Blume–Capel model on the Cairo pentagonal lattice, with J₁, J₂, h and D

The infinite Cairo pentagonal lattice has sites (0,0), (4,4) of type A and (1,−3), (−3,−1), (3,1), (−1,3) of type B, repeated with periods (8,0) and (0,8), with metric R² = x² + y². Each site has a spin S = 0 or ±1, and H = Σ J SᵢSⱼ + Σ D Sᵢ² − Σ h Sᵢ, counting each pair once, with couplings labelled by symmetry class.

class | R² | example | pairs per site
1 | 8 | (5,−1) to (3,1), B–B | 1/3
2 | 10 | (0,0) to (3,1), A–B | 4/3

Bound the ground-state energy per site, E₀, for (J₁, J₂, h, D) = (3, 2, 2, 2), (3, 1, 4, 1), (4, 2, 5, 2) and (8, −5, 2, 2).

With spatial averages M = ⟨S⟩, Q = ⟨S²⟩ and C = ⟨SᵢSⱼ⟩, the energy per site is E = (1/3)J₁C₁ + (4/3)J₂C₂ − (1/3)hM_A − (2/3)hM_B + (1/3)DQ_A + (2/3)DQ_B. An inequality that holds in every state of a small cluster can be averaged over all the cluster's symmetry images. That makes it a linear constraint on these moments in any configuration, periodic or not. Below, a, b, c, … are the values on a cluster's sites, in order, and brackets give the classes of their pairs. Each step adds a constraint that the last optimum violates, and minimizes E again. The steps were picked from a wider search, with the final certificate known.

For (3, 2, 2, 2), E = −(2/3)M_A − (4/3)M_B + (2/3)Q_A + (4/3)Q_B + C₁ + (8/3)C₂. Term by term, E ≥ −17/3 at the moments (M_A, M_B, Q_A, Q_B, C₁, C₂) = (1, 1, 0, 0, −1, −1).
On the site a (3,1) [type B], the integer N = a has ⟨N⟩ = M_B and ⟨N²⟩ = Q_B, so N(N−1) ≥ 0 gives L₁ = −M_B + Q_B ≥ 0. It was −1 at the last optimum; now linear programming gives E ≥ −13/3 at (1, 1, 0, 1, −1, −1).
On (0,0) [type A], (a)(a−1) ≥ 0 gives L₂ = −M_A + Q_A ≥ 0. It was −1; now E ≥ −11/3 at (1, 1, 1, 1, −1, −1).
On (0,0), (3,1) [types AB; in class 2], (a+b)(a+b−1) ≥ 0 gives L₃ = −M_A − M_B + Q_A + Q_B + 2C₂ ≥ 0. It was −2; now E ≥ −7/3 at (−1, 1, 1, 1, −1, −1).
On (5,−1), (3,1) [types BB; in class 1], (a+b)(a+b−1) ≥ 0 gives L₄ = −M_B + Q_B + C₁ ≥ 0. It was −1; now E ≥ −5/3 at (0, 0, 1, 1, −1, −1).
On the 4-site cluster a (0,0), b (3,1), c (−1,3), d (1,5) [types ABBB; cd in class 1; ab, ac in 2; bc, bd in a further class 3, with R² = 20], 2ab + 2ac + bc − bd + cd ≥ −3 in all 3⁴ states, so L₅ = 3 + C₁ + 4C₂ ≥ 0. It was −2; now E ≥ −1 at (1, 0, 1, 1, −1, −1/2).
On a (0,0), b (3,1), c (−1,3), d (4,4), e (1,5) [types ABBAB], add these lines, whose means follow the arrows:
  −(a + d) → −2M_A
  −(b + c + e) → −3M_B
  a² + d² → 2Q_A
  b² + c² + e² → 3Q_B
  2ce → 2C₁
  2(ab + ac + bd + de) → 8C₂
Over 3⁵ states the least sum is −2, so L₆ = 2 − 2M_A − 3M_B + 2Q_A + 3Q_B + 2C₁ + 8C₂ ≥ 0. It was −1; now E ≥ −2/3 at (1, 1/3, 1, 1, −2/3, −1/3).
The certificate is E + 2/3 = (1/3)L₄ + (1/3)L₆, in which no term is negative. From above, a search of periodic cells suggests S = 0 at (4,4); S = −1 at (5,−1), (0,0), (−5,1), (7,3), (1,5); otherwise S = +1, with periods (8,8), (8,−8) (12-site cell). Per cell SᵢSⱼ sums to −4 over 4 and −8 over 16 pairs, and the moments are (1/4, 0, 3/4, 1, −1, −1/2), so E₀ = −2/3.
Relative to the ordering energy (a uniformly random configuration’s energy minus this one’s), 4/3 + 2/3 = 2, the gap went 250%, 183%, 150%, 83%, 50%, 17%, 0, and dropping one constraint reopens it to 17% (L₄) or 17% (L₆). In this structure (4,12) and (4,4) and their periodic copies can each change at no cost, and no two share a term, so the residual entropy is at least (1/6) ln 2 per site.

For (3, 1, 4, 1), E = −(4/3)M_A − (8/3)M_B + (1/3)Q_A + (2/3)Q_B + C₁ + (4/3)C₂. With L₁ to L₆, E ≥ −3 at (1, 1, 1, 1, 0, 0).
On the sites of L₄, (a+b−1)(a+b−2) ≥ 0 gives L₇ = 1 − 3M_B + Q_B + C₁ ≥ 0. It was −1; now E ≥ −5/2 at (1, 1/2, 1, 1, −1/2, −1/4).
On the sites of L₃, (a+b−1)(a+b−2) ≥ 0 gives L₈ = 2 − 3M_A − 3M_B + Q_A + Q_B + 2C₂ ≥ 0. It was −1; now E ≥ −32/15 at (11/20, 1/2, 1, 1, −1/2, −17/40).
On the sites of L₃, −a − b + ab ≥ −1 in all 3² states, so L₉ = 1 − M_A − M_B + C₂ ≥ 0. It was −19/40; now E ≥ −7/4 at (1/4, 1/2, 1/4, 1, −1/2, −1/4).
On the sites of L₄, −a − b + ab ≥ −1 in all 3² states, so L₁₀ = 1 − 2M_B + C₁ ≥ 0. It was −1/2; now E ≥ −3/2 at (1/2, 1/2, 1/2, 1/2, 0, 0).
On the sites of L₆, add:
  −3(a + d) → −6M_A
  −3(b + c + e) → −9M_B
  a² + d² → 2Q_A
  b² + c² + e² → 3Q_B
  2ce → 2C₁
  2(ab + ac + bd + de) → 8C₂
Over 3⁵ states the least sum is −4, so L₁₁ = 4 − 6M_A − 9M_B + 2Q_A + 3Q_B + 2C₁ + 8C₂ ≥ 0. It was −1; now E ≥ −17/12 at (3/4, 1/2, 3/4, 1/2, 0, 1/4).
The certificate is E + 17/12 = (1/6)L₂ + (5/12)L₄ + (2/3)L₉ + (5/12)L₁₀ + (1/12)L₁₁. Take S = 0 at (4,4); S = −1 at (1,−3), (5,−1), (−5,1), (−1,3); otherwise S = +1, with periods (8,8), (8,−8) (12-site cell). Per cell SᵢSⱼ sums to −4 over 4 and −4 over 16 pairs, and the moments are (3/4, 0, 3/4, 1, −1, −1/4), so E₀ = −17/12.
Relative to the ordering energy, 2/3 + 17/12 = 25/12, the gap went 76%, 52%, 34%, 16%, 4.0%, 0, and dropping one constraint reopens it to 4.0% (L₂), 12% (L₄), 4.0% (L₉), 10% (L₁₀) or 4.0% (L₁₁). The simpler choice of S = −1 where x ≡ 1 mod 4; otherwise S = +1 (6-site cell) has moments (1, 0, 1, 1, −1, 0), so the certificate's nonzero term is L₁₁ = 1, and it lies (1/12)·1 = 1/12 above the lower bound.

For (4, 2, 5, 2), E = −(5/3)M_A − (10/3)M_B + (2/3)Q_A + (4/3)Q_B + (4/3)C₁ + (8/3)C₂. With L₁ to L₁₁, E ≥ −3/2 at (1/2, 0, 1/2, 1, −1, −3/8).
The certificate is E + 3/2 = (1/3)L₄ + (1/12)L₆ + (1/4)L₁₀ + (1/4)L₁₁ + (1/12)(1 + C₁). Take S = −1 at (1,−3), (5,−1), (−5,1), (−1,3), (4,4); otherwise S = +1, with periods (8,8), (8,−8) (12-site cell). Per cell SᵢSⱼ sums to −4 over 4 and −8 over 16 pairs, and the moments are (1/2, 0, 1, 1, −1, −1/2), so E₀ = −3/2.
Relative to the ordering energy, 4/3 + 3/2 = 17/6, dropping one constraint reopens the gap to 12% (L₄), 2.9% (L₆), 2.9% (L₁₀) or 7.8% (L₁₁). The simpler choice of S = −1 on type A and S = +1 on type B has moments (−1, 1, 1, 1, 1, −1), so the certificate's nonzero terms are L₄ = 1 and 1 + C₁ = 2, and it lies (1/3)·1 + (1/12)·2 = 1/2 above the lower bound.

For (8, −5, 2, 2), E = −(2/3)M_A − (4/3)M_B + (2/3)Q_A + (4/3)Q_B + (8/3)C₁ − (20/3)C₂. With L₁ to L₁₁, E ≥ −8 at (1, 0, 1, 1, −1, 1).
On the sites of L₃, (a−b)(a−b−1) ≥ 0 gives L₁₂ = −M_A + M_B + Q_A + Q_B − 2C₂ ≥ 0. It was −1; now E ≥ −22/3 at (0, 0, 1, 1, −1, 1).
On the sites of L₅, −2ab − 2ac + bc − bd + cd ≥ −3 in all 3⁴ states, so L₁₃ = 3 + C₁ − 4C₂ ≥ 0. It was −2; now E ≥ −14/3 at (1, 0, 1, 1, −1, 1/2).
On the sites of L₃, −a + b − ab ≥ −1 in all 3² states, so L₁₄ = 1 − M_A + M_B − C₂ ≥ 0. It was −1/2, but (2/3, 1/3, 1, 2/3, −1/3, 2/3) still reaches −14/3.
On a (4,−4), b (5,−1), c (0,0), d (8,0), e (3,1), f (4,4) [types ABAABA], add:
  −2(b + e) → −4M_B
  2(b² + e²) → 4Q_B
  4be → 4C₁
  −2(ab + bd + ce + ef) → −8C₂
  ad + cf − (ac + df) → 0, in a further class 5, with R² = 32
Over 3⁶ states the least sum is −4, so L₁₅ = 1 − M_B + Q_B + C₁ − 2C₂ ≥ 0. It was −1/3, but (1/2, 0, 1/2, 1, −1, 1/2) still reaches −14/3.
On the sites of L₅, −4a + 2b + 2c + 4a² − 4ab − 4ac + bc − bd + cd ≥ −3 in all 3⁴ states, so L₁₆ = 3 − 4M_A + 4M_B + 4Q_A + C₁ − 8C₂ ≥ 0. It was −2; now E ≥ −13/3 at (1/2, 0, 1, 1, −1, 1/2).
The certificate is E + 13/3 = (1/3)L₄ + (1/3)L₁₀ + (5/6)L₁₃ + L₁₅ + (1/6)L₁₆. Take S = 0 at (4,4); S = −1 at (1,−3), (−3,−1), (0,0), (3,1), (−1,3); otherwise S = +1, with periods (8,8), (8,−8) (12-site cell). Per cell SᵢSⱼ sums to −4 over 4 and 8 over 16 pairs, and the moments are (1/4, 0, 3/4, 1, −1, 1/2), so E₀ = −13/3.
Relative to the ordering energy, 4/3 + 13/3 = 17/3, the gap went 65%, 53%, 5.9%, 5.9%, 5.9%, 0, and dropping one constraint reopens it to 8.8% (L₁₃), 5.9% (L₁₅) or 5.9% (L₁₆). Dropping just L₄ or L₁₀ costs nothing. In this structure (4,12) and (4,4) and their periodic copies can each change at no cost, and no two share a term, so the residual entropy is at least (1/6) ln 2 per site.

The searches whose results were kept took 0.5 s.